Certifying the spin gap of a C₁₀H₁₀ non-Kekulé diradical with one pentagon in the Pariser–Parr–Pople model

The molecule is C₁₀H₁₀, with the SMILES [CH2]C=C1C=CC=C1C([CH2])=C. Its 10 carbons, numbered in that order, have one π orbital each, and the 10 bonds are 1–2–…–9, 3–7 and 8–10. The Hamiltonian is H = −t Σ hᵢⱼ + U Σ nᵢ↑nᵢ↓ + Σ Vᵢⱼ(nᵢ − 1)(nⱼ − 1), where hᵢⱼ = Σσ (c†ᵢσ cⱼσ + h.c.) hops along a bond. Here t = 2.4 eV and U = 11.26 eV. The geometry is idealized as flat, with bonds of 1.4 Å, regular rings, radial bonds from the rings and 120° angles in the chains; 1–2–3–7 and 3–7–8–9 are trans. The last sum has each pair of atoms once. At r Å apart, Vᵢⱼ is Ohno's form U/√(1 + (Ur/14.4)²) rounded to 0.01 eV, which at the shortest distances gives 7.59 eV at 1.40 Å, 5.54 eV at 2.265 Å and 5.25 eV at 2.425 Å.

For 10 π electrons in this finite lattice model, E(S) is the lowest energy with total spin S. Which spin lies lowest, and by how much?

Bounds are rounded outwards (lower ones down, upper ones up). Gaps and ratios come from the rounded numbers.

The Hückel levels are −5.542, −3.775, −3.011, −1.258, −0.970, 0, 1.985, 3.175, 4.199 and 5.197 eV, so 10 free electrons close a shell below a gap of 0.970 eV. Atom by atom, the frontier orbitals are (0.55, 0.22, −0.46, −0.09, 0.43, 0.26, −0.32, 0.07, 0.17, 0.17) at −0.970 eV and (0, 0, 0, 0, 0, 0, 0, 0, 0.71, −0.71) at 0 eV. The odd ring on atoms 3, 4, 5, 6 and 7 puts the graph outside Lieb's theorem. The table has the first four of the six possible spins.

S | multiplets | free electrons | E(S) ≤ (Lanczos vector)
0 | 19,404 | −29.11 | −19.9052
1 | 29,700 | −28.14 | −19.9459
2 | 12,375 | −24.90 | −17.5209
3 | 1,925 | −18.71 | −12.8986

The trial states suggest Δ = E(0) − E(1) ≈ 0.0407 eV, but a positive lower bound on Δ needs a lower bound on E(0) above −19.9459 eV. We minimize ⟨H⟩ over moments for which ⟨A†B⟩ is a positive semidefinite matrix, and verify the dual solution in interval arithmetic. The sector enters as ⟨A†Z⟩ = 0 for Z = Σnᵢ − 10 and the total Sᶻ − S and S⁺, which annihilate a multiplet's top state. Rung 0 draws A and B from 1, cᵢσ, nᵢ, nᵢ↑nᵢ↓, cᵢ↑cᵢ↓ and the spins Sᵢ, and each later rung adds a family, all together with adjoints, spin-rotated images and i ↔ j.

rung | added | moments | seconds | E(0) ≥ | E(1) ≥ | Δ ≥ | Δ ≤
0 | – | 335 and 615 | 0.7 | −28.0024 | −27.9671 | −8.0565 | 8.0619
1 | nᵢ↓cᵢ↑ on the 10 atoms | 470 and 885 | 1.3 | −24.1908 | −23.5478 | −4.2449 | 3.6426
2 | c†ᵢσ cⱼσ′ and cᵢσ cⱼσ′ on the 10 bonds | 1021 and 2365 | 11 | −21.9358 | −21.3825 | −1.9899 | 1.4773
3 | Sᶻᵢcⱼ↑ + S⁻ᵢcⱼ↓ on the 10 bonds | 1469 and 3261 | 22 | −21.3098 | −20.9910 | −1.3639 | 1.0858

No rung proves Δ > 0: the last leaves 1.4046 eV between the bounds on E(0), which is 35 times the expected gap. The differences of each rung's two lower bounds, −0.6430, −0.5533 and −0.3188 eV from rung 1 on, are only estimates, and rungs 1, 2 and 3 have the sign opposite to the trial states'.

Fixing Sᶻ = 0 alone could never prove this order, since the triplet has such a component too. At rung 1 the bound with no condition on the spin is −24.1908 eV, against −24.1908 eV for S = 0.

Some uncertified moments at rung 3, beside the trial states', are:

moment | S = 0, optimum | S = 0, trial | S = 1, optimum | S = 1, trial
⟨Sᶻ₁⟩ | 0.000 | 0.000 | 0.122 | 0.114
⟨Sᶻ₂⟩ | 0.000 | 0.000 | −0.005 | −0.036
⟨Sᶻ₃⟩ | 0.000 | 0.000 | 0.073 | 0.115
⟨Sᶻ₄⟩ | 0.000 | 0.000 | 0.051 | −0.038
⟨Sᶻ₅⟩ | 0.000 | 0.000 | 0.073 | 0.189
⟨Sᶻ₆⟩ | 0.000 | 0.000 | 0.048 | −0.057
⟨Sᶻ₇⟩ | 0.000 | 0.000 | 0.079 | 0.154
⟨Sᶻ₈⟩ | 0.000 | 0.000 | −0.056 | −0.082
⟨h₁₂⟩ | 1.549 | 1.544 | 1.513 | 1.617
⟨h₂₃⟩ | 0.926 | 0.969 | 0.961 | 0.873
⟨h₃₄⟩ | 1.074 | 0.733 | 1.094 | 1.336
⟨h₃₇⟩ | 0.983 | 0.934 | 0.900 | 0.550
⟨h₄₅⟩ | 1.244 | 1.582 | 1.211 | 1.065
⟨h₅₆⟩ | 1.135 | 0.765 | 1.147 | 1.117
⟨h₆₇⟩ | 1.177 | 1.353 | 1.164 | 1.328
⟨h₇₈⟩ | 0.804 | 0.655 | 0.837 | 0.772
electrons per orbital at −1.258 | 1.611 | 1.738 | 1.561 | 1.752
electrons per orbital at −0.970 | 1.420 | 1.184 | 1.322 | 1.169
electrons per orbital at 0.000 | 0.890 | 1.000 | 0.991 | 1.000
electrons per orbital at 1.985 | 0.084 | 0.127 | 0.123 | 0.118

For the plain Hubbard model on the same graph, in units of t, the first rungs give these lower bounds on Δ.

model | E(1) ≤ | E(0) ≤ | difference | rung 1 | rung 2
Hubbard, U = 1t | −9.574 | −9.672 | −0.098 | −0.461 | −0.386
Hubbard, U = 2t | −7.800 | −7.784 | 0.016 | −0.799 | −0.678
Hubbard, U = 4t | −5.334 | −5.338 | −0.004 | −1.206 | −1.031